Error bounds on the spin population of Ca in triplet CaGe

CaGe has a bond of 2.83 Å, with z pointing from Ca to Ge. Ĥ is the Coulomb Hamiltonian of 6 electrons (46 more are frozen) in 8 orbitals: 12σ² 13σ² 6π² of Hartree–Fock (ROHF) in cc-pVTZ, and the 4 virtual combinations closest to the ANO-RCC-MB space. Its rounded integrals define a finite-basis problem, not the continuum one. Energies are in mEh, with totals counted from E(ROHF) = −2752.126 Eh. The spin-averaged Fock levels are 12σ −531 (84% on Ge), 13σ −209 (55% on Ca), 6π −87 (91% on Ge), 14σ 3 (62% on Ca), 7π 70 (91% on Ca) and 15σ 172 (67% on Ca). Percentages are uncertified weights of orbitals on atoms and, below, of vectors in excitations i → a of the ROHF determinant (only the largest are listed).

ψ is the lowest of 384 ³A₂ states (in C₂v), and A is the spin population of Ca, n↑ − n↓ on that atom for the largest S_z. Operators are projected on these states. Atomic orbitals are the valence ANO-RCC-MB functions, projected on the active orbitals and Löwdin-orthogonalized. Enclose ⟨A⟩ in ψ from the means E, a and standard deviations σ, Δ of Ĥ, A in trial states φ: configuration interaction truncated by excitation rank. A sharp floor under the second level may be used. Bounds are rounded outwards. Widths are taken from the printed bounds; other table entries, intermediate steps and diagnostics use unrounded values.

As an exception, ratios quoted in the text come from the printed numbers. Bounds on sin θ are rounded up, and the worst-case cos θ down.

The one-electron matrix of n↑ has the rounded eigenvalues 0 (×4), 1 (×4). Filling the unrounded ones from either end with 4 up spins and 2 down spins gives A₋ = −2 ≤ A ≤ A₊ = 4. The determinant's Δ² = 0.702² is 34% 6π → 7π, 34% 13σ → 14σ and 21% 12σ → 15σ, and its σ² = 127² is 27% 13σ² → 14σ², 11% 13σ 6π → 14σ 7π and 9.4% 13σ² → 7π². The second ³A₂ level (78% 13σ → 14σ), rounded down, is β = 12. A verified Cholesky factorization of Ĥ − β plus a rank-one term proves that only ψ lies below it (this step needs the whole matrix, and is not timed below).

Write ψ = φ cos θ + χ sin θ, with χ ⊥ φ. Any admixture of levels above β adds to the spread of φ's energy, so (Temple, Eckart) tan θ ≤ σ/(β − E), which for CISD is 40.14/(12 + 47.9): at worst, sin θ = 0.557 and cos θ = 0.8305. If B ⪰ 0 has mean b in φ, Cauchy–Schwarz gives ⟨B⟩ ≥ ⟨ψ|B|φ⟩²/b ≥ (b cos θ − Δ sin θ)²/b for a positive bracket (Weinhold). Here a = −0.045 and Δ = 0.7135. For B = A + 2 the bracket is 1.955×0.8305 − 0.7135×0.557 = 1.226, so ⟨A⟩ ≥ −2 + 1.226²/1.955 ≈ −1.24. For B = 4 − A the bracket is 4.045×0.8305 − 0.7135×0.557 = 2.962, so ⟨A⟩ ≤ 4 − 2.962²/4.045 ≈ 1.9.

The same steps for each trial state, with the milliseconds taken to find it, give:
φ | dimension | ms | E | σ | a | Δ | sin θ ≤ | lower | upper
ROHF | 1 | <0.1 | 0.0 | 127 | 0.183 | 0.702 | 0.996 | A₋ | A₊
CIS | 15 | 0.2 | −9.4 | 119 | −0.062 | 0.612 | 0.985 | A₋ | A₊
CISD | 85 | 0.4 | −47.9 | 40.1 | −0.045 | 0.714 | 0.557 | −1.24 | 1.83
CISDT | 227 | 2 | −49.3 | 22.8 | −0.050 | 0.708 | 0.349 | −0.72 | 0.89
CISDTQ | 349 | 5 | −49.8 | 4.51 | −0.045 | 0.713 | 0.0728 | −0.16 | 0.08
CISDTQ5 | 383 | 6 | −49.8 | 0.152 | −0.0445 | 0.713 | 0.00247 | −0.0481 | −0.0409

The ROHF value, 0.18294, is first excluded by CISDTQ, and CISDTQ5 proves that correlation in this space lowers ⟨A⟩ by 0.2238 to 0.2311. ⟨A⟩ is negative, as CISDTQ5 is the first to prove, which no single ROHF determinant can reproduce. The width at CISDTQ5 is 3.2% of 0.228, the distance from ROHF's 0.183 to the uncertified true −0.045.

Diagonalization (uncertified) gives E₀ = −49.83 and ⟨A⟩ = −0.04450, and locates the slack. For some of the trial states, the table compares the bound on sin θ that an exact E₀ would allow with the true value, and then shows what the error χ is made of and how much it changes ⟨A⟩:
φ | E − E₀ | Eckart's √((E − E₀)/(β − E₀)) | true sin θ | χ | unsigned cosine of χ and (A − a)φ | linear term, sin 2θ ⟨χ, Aφ⟩ | ⟨A⟩ − a
CISD | 1.9 | 0.18 | 0.056 | 66% triples | 0.021 | −0.0016 | 0.00063
CISDT | 0.54 | 0.094 | 0.027 | 86% quadruples | 0.14 | 0.0053 | 0.0060
CISDTQ | 0.015 | 0.016 | 0.0036 | 90% 5-fold excitations | 0.011 | 5.6×10⁻⁵ | 7.6×10⁻⁵
CISDTQ5 | 1.2×10⁻⁵ | 0.00044 | 8.0×10⁻⁵ | 95% 6-fold excitations | 0.014 | 1.6×10⁻⁶ | 1.6×10⁻⁶

At CISDT, the bound on sin θ is 13 times the truth: it allows for an error only 61.8 above E₀, while the root-mean-square excitation is 845. For CISDT, (A − a)φ is 79% singles and χ mainly quadruples, and taking the two as parallel overstates the linear term 7.1-fold.

With CISDTQ5's sin θ ≤ 0.00247, other observables are bounded too:
observable | range | ROHF | a | Δ | lower | upper
kinetic energy, ½Σp² over the 6 active electrons (in Eh) | [2.86, 10.33] | 7.6 | 7.573 | 1.26 | 7.566 | 7.579
Ca–Ge spin correlation, the scalar product of the valence spins on the two atoms | [−3, 0.25] | −0.4475 | −0.9162 | 0.917 | −0.9208 | −0.9117

Varying Ca–Ge, with new orbitals, CISDTQ5 gives:
Ca–Ge | β − E | σ | sin θ ≤ | range | a | Δ | lower | upper
2.50 Å | 64 | 0.0236 | 0.000367 | [−2, 4] | −0.0461 | 0.745 | −0.0467 | −0.0455
2.83 Å | 62 | 0.152 | 0.00247 | [−2, 4] | −0.0445 | 0.713 | −0.0481 | −0.0409
3.30 Å | 60 | 0.311 | 0.00520 | [−2, 4] | −0.040 | 0.619 | −0.047 | −0.033
3.80 Å | 57 | 0.201 | 0.00352 | [−2, 4] | −0.0266 | 0.459 | −0.0299 | −0.0233
4.50 Å | 57 | 0.0577 | 0.00101 | [−2, 4] | −0.00959 | 0.239 | −0.01008 | −0.00910